Anticommuting sets for the transverse-field Ising model on a graph of six sites and nine bonds

Each site has a spin ½ with Pauli matrices X, Y, Z, and a string is a product of these. Enclose the lowest eigenvalue E₀ of
  (a) H = Z₁Z₂ − 3Z₁Z₃ − 3Z₂Z₄ − 3Z₂Z₅ + Z₃Z₄ − 3Z₃Z₅ + Z₃Z₆ − 3Z₄Z₅ + Z₅Z₆ − 4X₁ − 4X₂ − X₃ − X₄ − 4X₅ − X₆
  (b) H = Z₁Z₂ + Z₁Z₃ + 4Z₂Z₄ + 2Z₂Z₅ + Z₃Z₄ + Z₃Z₅ + 2Z₃Z₆ + Z₄Z₅ + Z₅Z₆ − 5X₁ − X₂ − 5X₃ − 3X₄ − X₅ − 5X₆

Bounds are rounded outwards (lower ones down, upper ones up). Percentages come from the rounded numbers as printed.

(a) Giving each term its own lowest eigenvalue, E₀ ≥ −34. These terms anticommute:
  Z₁Z₂ with X₁, X₂
  Z₁Z₃ with X₁, X₃
  Z₂Z₄ with X₂, X₄
  Z₂Z₅ with X₂, X₅
  Z₃Z₄ with X₃, X₄
  Z₃Z₅ with X₃, X₅
  Z₃Z₆ with X₃, X₆
  Z₄Z₅ with X₄, X₅
  Z₅Z₆ with X₅, X₆
A sum Σ aP of mutually anticommuting strings squares to Σ a², so it is at least −√(Σ a²). Splitting the terms into such groups,
  −4X₁ − 3Z₁Z₃ ≥ −√(16 + 9) = −5
  −4X₂ − 3Z₂Z₄ ≥ −√(16 + 9) = −5
  −X₃ − 3Z₃Z₅ ≥ −√(1 + 9) = −√10
  −X₄ − 3Z₄Z₅ ≥ −√(1 + 9) = −√10
  −4X₅ − 3Z₂Z₅ ≥ −√(16 + 9) = −5
  −X₆ + Z₃Z₆ ≥ −√(1 + 1) = −√2
  Z₁Z₂ + Z₃Z₄ + Z₅Z₆ ≥ −3 (term by term)
and E₀ ≥ −18 − √2 − 2√10 ≥ −25.7388.

Putting a = ⟨P⟩ gives Σ⟨P⟩² ≤ 1 on any such set. These inequalities can be added with weights, even where the sets overlap. The weighted sets
  2 × {Z₁Z₂, X₁}
  7 × {Z₁Z₃, X₁}
  6 × {Z₂Z₄, X₂}
  2 × {Z₃Z₄, X₃}
  5 × {Z₂Z₅, X₂}
  1 × {Z₂Z₅, X₅}
  1 × {Z₃Z₅, X₃}
  5 × {Z₃Z₅, X₅}
  3 × {Z₄Z₅, X₄}
  3 × {Z₄Z₅, X₅}
  2 × {Z₃Z₆, X₆}
  1 × {Z₅Z₆, X₅}
  1 × {Z₅Z₆, X₆}
add up to 2⟨Z₁Z₂⟩² + 7⟨Z₁Z₃⟩² + 6⟨Z₂Z₄⟩² + 6⟨Z₂Z₅⟩² + 2⟨Z₃Z₄⟩² + 6⟨Z₃Z₅⟩² + 2⟨Z₃Z₆⟩² + 6⟨Z₄Z₅⟩² + 2⟨Z₅Z₆⟩² + 9⟨X₁⟩² + 11⟨X₂⟩² + 3⟨X₃⟩² + 3⟨X₄⟩² + 10⟨X₅⟩² + 3⟨X₆⟩² ≤ 39. By Cauchy–Schwarz, with each squared coupling divided by its coefficient in that sum,
  ⟨H⟩² ≤ 39·(1/2 + 9/7 + 9/6 + 9/6 + 1/2 + 9/6 + 1/2 + 9/6 + 1/2 + 16/9 + 16/11 + 1/3 + 1/3 + 16/10 + 1/3) = 680992/1155,
so E₀ ≥ −24.2818.

For an upper bound, take these blocks side by side (unnormalized, with Z = 1 on ↑):
  7|↑↑⟩ + |↑↓⟩ + 4|↓↑⟩ + |↓↓⟩ on sites 1 and 3, with ⟨X₁⟩ = 58/67, ⟨Z₁⟩ = ⟨Z₁Z₃⟩ = 33/67, ⟨X₃⟩ = 22/67, ⟨Z₃⟩ = 63/67
  6|↑↑⟩ + |↑↓⟩ + 2|↓↑⟩ + |↓↓⟩ on sites 2 and 4, with ⟨X₂⟩ = 13/21, ⟨Z₂⟩ = ⟨Z₂Z₄⟩ = 16/21, ⟨X₄⟩ = 8/21, ⟨Z₄⟩ = 19/21
  |↑↑⟩ + 5|↑↓⟩ + |↓↓⟩ on sites 5 and 6, with ⟨X₅⟩ = ⟨X₆⟩ = 10/27, ⟨Z₅⟩ = 25/27, ⟨Z₆⟩ = −25/27, ⟨Z₅Z₆⟩ = −23/27
A term's mean is the product of its parts' means in the blocks. This gives ⟨H⟩ = (33/67)·(16/21) − 3·(33/67) − 3·(16/21) − 3·(16/21)·(25/27) + (63/67)·(19/21) − 3·(63/67)·(25/27) + (63/67)·(−25/27) − 3·(19/21)·(25/27) − 23/27 − 4·(58/67) − 4·(13/21) − 22/67 − 8/21 − 4·(10/27) − 10/27 ≤ −20.0014.

Hence −24.2818 ≤ E₀ ≤ −20.0014, a gap of 21% of the trial energy's depth below the spectrum's mean (at 0). Numerically (uncertified) E₀ ≈ −20.3744, so the lower bound has 91% of the slack. In the numerical ground state the sets have Σ⟨P⟩² ≈ 0.84, 1.00, 0.96, 0.76, 0.89, 0.70, 0.79, 0.80, 0.85, 0.89, 0.91, 0.72, 0.84. Equality in the bound would need, among other things, ⟨Z₃Z₄⟩ ≈ −0.80, ⟨Z₁Z₂⟩ ≈ −0.80 and ⟨Z₁Z₃⟩ ≈ 0.69, where that state has 0.73, 0.24 and 0.46.

(b) Term by term, E₀ ≥ −34. Grouping the terms,
  −5X₁ + Z₁Z₂ ≥ −√(25 + 1) = −√26
  −X₂ + 2Z₂Z₅ ≥ −√(1 + 4) = −√5
  −5X₃ + Z₁Z₃ ≥ −√(25 + 1) = −√26
  −3X₄ + 4Z₂Z₄ ≥ −√(9 + 16) = −5
  −X₅ + Z₃Z₅ ≥ −√(1 + 1) = −√2
  −5X₆ + 2Z₃Z₆ ≥ −√(25 + 4) = −√29
  Z₃Z₄ + Z₄Z₅ + Z₅Z₆ ≥ −3 (term by term)
and E₀ ≥ −8 − √2 − √5 − 2√26 − √29 ≥ −27.2335.

The weighted sets
  5 × {Z₁Z₂, X₁}
  5 × {Z₁Z₃, X₁}
  2 × {Z₂Z₄, X₂}
  7 × {Z₂Z₄, X₄}
  4 × {Z₃Z₄, X₃}
  1 × {Z₂Z₅, X₂}
  3 × {Z₂Z₅, X₅}
  4 × {Z₃Z₅, X₃}
  2 × {Z₄Z₅, X₄}
  2 × {Z₃Z₆, X₃}
  6 × {Z₃Z₆, X₆}
  4 × {Z₅Z₆, X₆}
add up to 5⟨Z₁Z₂⟩² + 5⟨Z₁Z₃⟩² + 9⟨Z₂Z₄⟩² + 4⟨Z₂Z₅⟩² + 4⟨Z₃Z₄⟩² + 4⟨Z₃Z₅⟩² + 8⟨Z₃Z₆⟩² + 2⟨Z₄Z₅⟩² + 4⟨Z₅Z₆⟩² + 10⟨X₁⟩² + 3⟨X₂⟩² + 10⟨X₃⟩² + 9⟨X₄⟩² + 3⟨X₅⟩² + 10⟨X₆⟩² ≤ 45. By Cauchy–Schwarz,
  ⟨H⟩² ≤ 45·(1/5 + 1/5 + 16/9 + 4/4 + 1/4 + 1/4 + 4/8 + 1/2 + 1/4 + 25/10 + 1/3 + 25/10 + 9/9 + 1/3 + 25/10) = 2537/4,
so E₀ ≥ −√2537/2 ≥ −25.1844.

For an upper bound, take these blocks side by side:
  4|↑⟩ + 3|↓⟩ on site 1, with ⟨X₁⟩ = 24/25, ⟨Z₁⟩ = 7/25
  |↑↑⟩ + |↑↓⟩ + 7|↓↑⟩ + 3|↓↓⟩ on sites 2 and 4, with ⟨X₂⟩ = 1/3, ⟨Z₂⟩ = −14/15, ⟨X₄⟩ = 11/15, ⟨Z₄⟩ = 2/3, ⟨Z₂Z₄⟩ = −2/3
  3|↑↑⟩ + 4|↑↓⟩ + 5|↓↑⟩ + 5|↓↓⟩ on sites 3 and 6, with ⟨X₃⟩ = 14/15, ⟨Z₃⟩ = −1/3, ⟨X₆⟩ = 74/75, ⟨Z₆⟩ = ⟨Z₃Z₆⟩ = −7/75
  3|↑⟩ + |↓⟩ on site 5, with ⟨X₅⟩ = 3/5, ⟨Z₅⟩ = 4/5
This gives ⟨H⟩ = (7/25)·(−14/15) + (7/25)·(−1/3) + 4·(−2/3) + 2·(−14/15)·(4/5) + (−1/3)·(2/3) + (−1/3)·(4/5) + 2·(−7/75) + (2/3)·(4/5) + (4/5)·(−7/75) − 5·(24/25) − 1/3 − 5·(14/15) − 3·(11/15) − 3/5 − 5·(74/75) ≤ −22.2648.

Hence −25.1844 ≤ E₀ ≤ −22.2648, a gap of 13% of the trial energy's depth below the spectrum's mean (at 0). Numerically E₀ ≈ −22.7285, so the lower bound has 84% of the slack. In the ground state the sets have Σ⟨P⟩² ≈ 0.99, 0.96, 0.76, 0.99, 0.94, 0.71, 0.98, 0.93, 0.71, 0.91, 0.99, 0.96. Equality in the bound would need, among other things, ⟨Z₄Z₅⟩ ≈ −0.89, ⟨Z₃Z₆⟩ ≈ −0.45 and ⟨Z₂Z₅⟩ ≈ −0.89, where that state has 0.43, −0.16 and −0.64.